Kerr modes with frequency doubling on a star with four arms

The a are boson annihilation operators, with no limit on the numbers n = a†a. Enclose the lowest eigenvalue E₀ of
  (a) H = −4a₁†a₁ − 4a₂†a₂ − 4a₄†a₄ − 4a₅†a₅ + 3a₁†²a₁² + a₂†²a₂² + a₃†²a₃² + a₄†²a₄² + a₅†²a₅² − (2a₁² + 2a₂² + 3a₃² + 2a₄² + 2a₅² + 4a₂†²a₁ + 3a₃†²a₁ + 4a₄†²a₁ + 4a₅†²a₁ + h.c.)
  (b) H = 4a₁†a₁ + 2a₂†a₂ + 2a₃†a₃ + 2a₄†a₄ + 2a₅†a₅ + a₁†²a₁² + 3a₂†²a₂² + 3a₃†²a₃² + 3a₄†²a₄² + 3a₅†²a₅² − (8a₁² + 2a₂² + 2a₃² + 2a₄² + 2a₅² + 3a₂†²a₁ + 3a₃†²a₁ + 3a₄†²a₁ + 3a₅†²a₁ + h.c.)
  (c) H = −4a₁†a₁ − 4a₂†a₂ − 4a₃†a₃ − 4a₄†a₄ − 4a₅†a₅ + 2a₁†²a₁² + 2a₂†²a₂² + 2a₃†²a₃² + 2a₄†²a₄² + 2a₅†²a₅² − (3a₁² + 6a₂² + 6a₃² + 6a₄² + 6a₅² + 4a₂†²a₁ + 4a₃†²a₁ + 4a₄†²a₁ + 4a₅†²a₁ + h.c.)

Bounds are rounded outwards (lower ones down, upper ones up). Percentages come from the rounded numbers as printed.

(a) With |A|² = A†A, put each term that changes the n's into a square:
  (2/3)|6a₁ − a₂²|² = 24a₁†a₁ + (2/3)a₂†²a₂² − (4a₂†²a₁ + h.c.)
  (3/4)|4a₁ − a₃²|² = 12a₁†a₁ + (3/4)a₃†²a₃² − (3a₃†²a₁ + h.c.)
  (2/3)|6a₁ − a₄²|² = 24a₁†a₁ + (2/3)a₄†²a₄² − (4a₄†²a₁ + h.c.)
  (2/3)|6a₁ − a₅²|² = 24a₁†a₁ + (2/3)a₅†²a₅² − (4a₅†²a₁ + h.c.)
  (1/6)|−12 + a₁²|² = 24 + (1/6)a₁†²a₁² − (2a₁² + h.c.)
  (1/6)|−12 + a₂²|² = 24 + (1/6)a₂†²a₂² − (2a₂² + h.c.)
  (1/4)|−12 + a₃²|² = 36 + (1/4)a₃†²a₃² − (3a₃² + h.c.)
  (1/6)|−12 + a₄²|² = 24 + (1/6)a₄†²a₄² − (2a₄² + h.c.)
  (1/6)|−12 + a₅²|² = 24 + (1/6)a₅†²a₅² − (2a₅² + h.c.)
Since a†²a² = n(n − 1), what is left is −132 and a function of each whole number n:
  (17/6)n₁(n₁ − 1) − 88n₁ ≥ −728, at n₁ = 16
  (1/6)n₂(n₂ − 1) − 4n₂ ≥ −26, at n₂ = 12
  nothing on site 3
  (1/6)n₄(n₄ − 1) − 4n₄ ≥ −26, at n₄ = 12
  (1/6)n₅(n₅ − 1) − 4n₅ ≥ −26, at n₅ = 12
The squares are nonnegative, so adding all this gives E₀ ≥ −938.

For an upper bound, take coherent states with α = (3.6, 4.4, 3.8, 4.4, 4.4), which replace each a and a† by its α. Then ⟨H⟩ = −4·12.96 − 4·19.36 − 4·19.36 − 4·19.36 + 3·167.9616 + 374.8096 + 208.5136 + 374.8096 + 374.8096 − 4·12.96 − 4·19.36 − 6·14.44 − 4·19.36 − 4·19.36 − 8·69.696 − 6·51.984 − 8·69.696 − 8·69.696 = −802.7408.

Hence −938 ≤ E₀ ≤ −802.7408, a gap of 17% of the trial energy's depth below the vacuum (at 0).

(b) Take
  (3/20)|5a₁ − 4a₂²|² = (15/4)a₁†a₁ + (12/5)a₂†²a₂² − (3a₂†²a₁ + h.c.)
  (3/20)|5a₁ − 4a₃²|² = (15/4)a₁†a₁ + (12/5)a₃†²a₃² − (3a₃†²a₁ + h.c.)
  (3/20)|5a₁ − 4a₄²|² = (15/4)a₁†a₁ + (12/5)a₄†²a₄² − (3a₄†²a₁ + h.c.)
  (3/20)|5a₁ − 4a₅²|² = (15/4)a₁†a₁ + (12/5)a₅†²a₅² − (3a₅†²a₁ + h.c.)
  (2/3)|−12 + a₁²|² = 96 + (2/3)a₁†²a₁² − (8a₁² + h.c.)
  (1/7)|−7 + 2a₂²|² = 7 + (4/7)a₂†²a₂² − (2a₂² + h.c.)
  (1/7)|−7 + 2a₃²|² = 7 + (4/7)a₃†²a₃² − (2a₃² + h.c.)
  (1/7)|−7 + 2a₄²|² = 7 + (4/7)a₄†²a₄² − (2a₄² + h.c.)
  (1/7)|−7 + 2a₅²|² = 7 + (4/7)a₅†²a₅² − (2a₅² + h.c.)
What is left is −124 and
  (1/3)n₁(n₁ − 1) − 11n₁ ≥ −289/3, at n₁ = 17
  (1/35)n₂(n₂ − 1) + 2n₂ ≥ 0, at n₂ = 0
  (1/35)n₃(n₃ − 1) + 2n₃ ≥ 0, at n₃ = 0
  (1/35)n₄(n₄ − 1) + 2n₄ ≥ 0, at n₄ = 0
  (1/35)n₅(n₅ − 1) + 2n₅ ≥ 0, at n₅ = 0
So E₀ ≥ −661/3 ≥ −220.3334.

For an upper bound, take coherent states with α = (3.5, 2, 2, 2, 2). Then ⟨H⟩ = 4·12.25 + 2·4 + 2·4 + 2·4 + 2·4 + 150.0625 + 3·16 + 3·16 + 3·16 + 3·16 − 16·12.25 − 4·4 − 4·4 − 4·4 − 4·4 − 6·14 − 6·14 − 6·14 − 6·14 = −172.9375.

Hence −220.3334 ≤ E₀ ≤ −172.9375, a gap of 27% of the trial energy's depth below the vacuum (at 0).

(c) Take
  (4/3)|3a₁ − a₂²|² = 12a₁†a₁ + (4/3)a₂†²a₂² − (4a₂†²a₁ + h.c.)
  (4/3)|3a₁ − a₃²|² = 12a₁†a₁ + (4/3)a₃†²a₃² − (4a₃†²a₁ + h.c.)
  (4/3)|3a₁ − a₄²|² = 12a₁†a₁ + (4/3)a₄†²a₄² − (4a₄†²a₁ + h.c.)
  (4/3)|3a₁ − a₅²|² = 12a₁†a₁ + (4/3)a₅†²a₅² − (4a₅†²a₁ + h.c.)
  (1/4)|−12 + a₁²|² = 36 + (1/4)a₁†²a₁² − (3a₁² + h.c.)
  (1/2)|−12 + a₂²|² = 72 + (1/2)a₂†²a₂² − (6a₂² + h.c.)
  (1/2)|−12 + a₃²|² = 72 + (1/2)a₃†²a₃² − (6a₃² + h.c.)
  (1/2)|−12 + a₄²|² = 72 + (1/2)a₄†²a₄² − (6a₄² + h.c.)
  (1/2)|−12 + a₅²|² = 72 + (1/2)a₅†²a₅² − (6a₅² + h.c.)
What is left is −324 and
  (7/4)n₁(n₁ − 1) − 52n₁ ≥ −825/2, at n₁ = 15
  (1/6)n₂(n₂ − 1) − 4n₂ ≥ −26, at n₂ = 12
  (1/6)n₃(n₃ − 1) − 4n₃ ≥ −26, at n₃ = 12
  (1/6)n₄(n₄ − 1) − 4n₄ ≥ −26, at n₄ = 12
  (1/6)n₅(n₅ − 1) − 4n₅ ≥ −26, at n₅ = 12
So E₀ ≥ −1681/2 = −840.5.

For an upper bound, take coherent states with α = (4, 3.5, 3.5, 3.5, 3.5). Then ⟨H⟩ = −4·16 − 4·12.25 − 4·12.25 − 4·12.25 − 4·12.25 + 2·256 + 2·150.0625 + 2·150.0625 + 2·150.0625 + 2·150.0625 − 6·16 − 12·12.25 − 12·12.25 − 12·12.25 − 12·12.25 − 8·49 − 8·49 − 8·49 − 8·49 = −799.5.

Hence −840.5 ≤ E₀ ≤ −799.5, a gap of 5.1% of the trial energy's depth below the vacuum (at 0).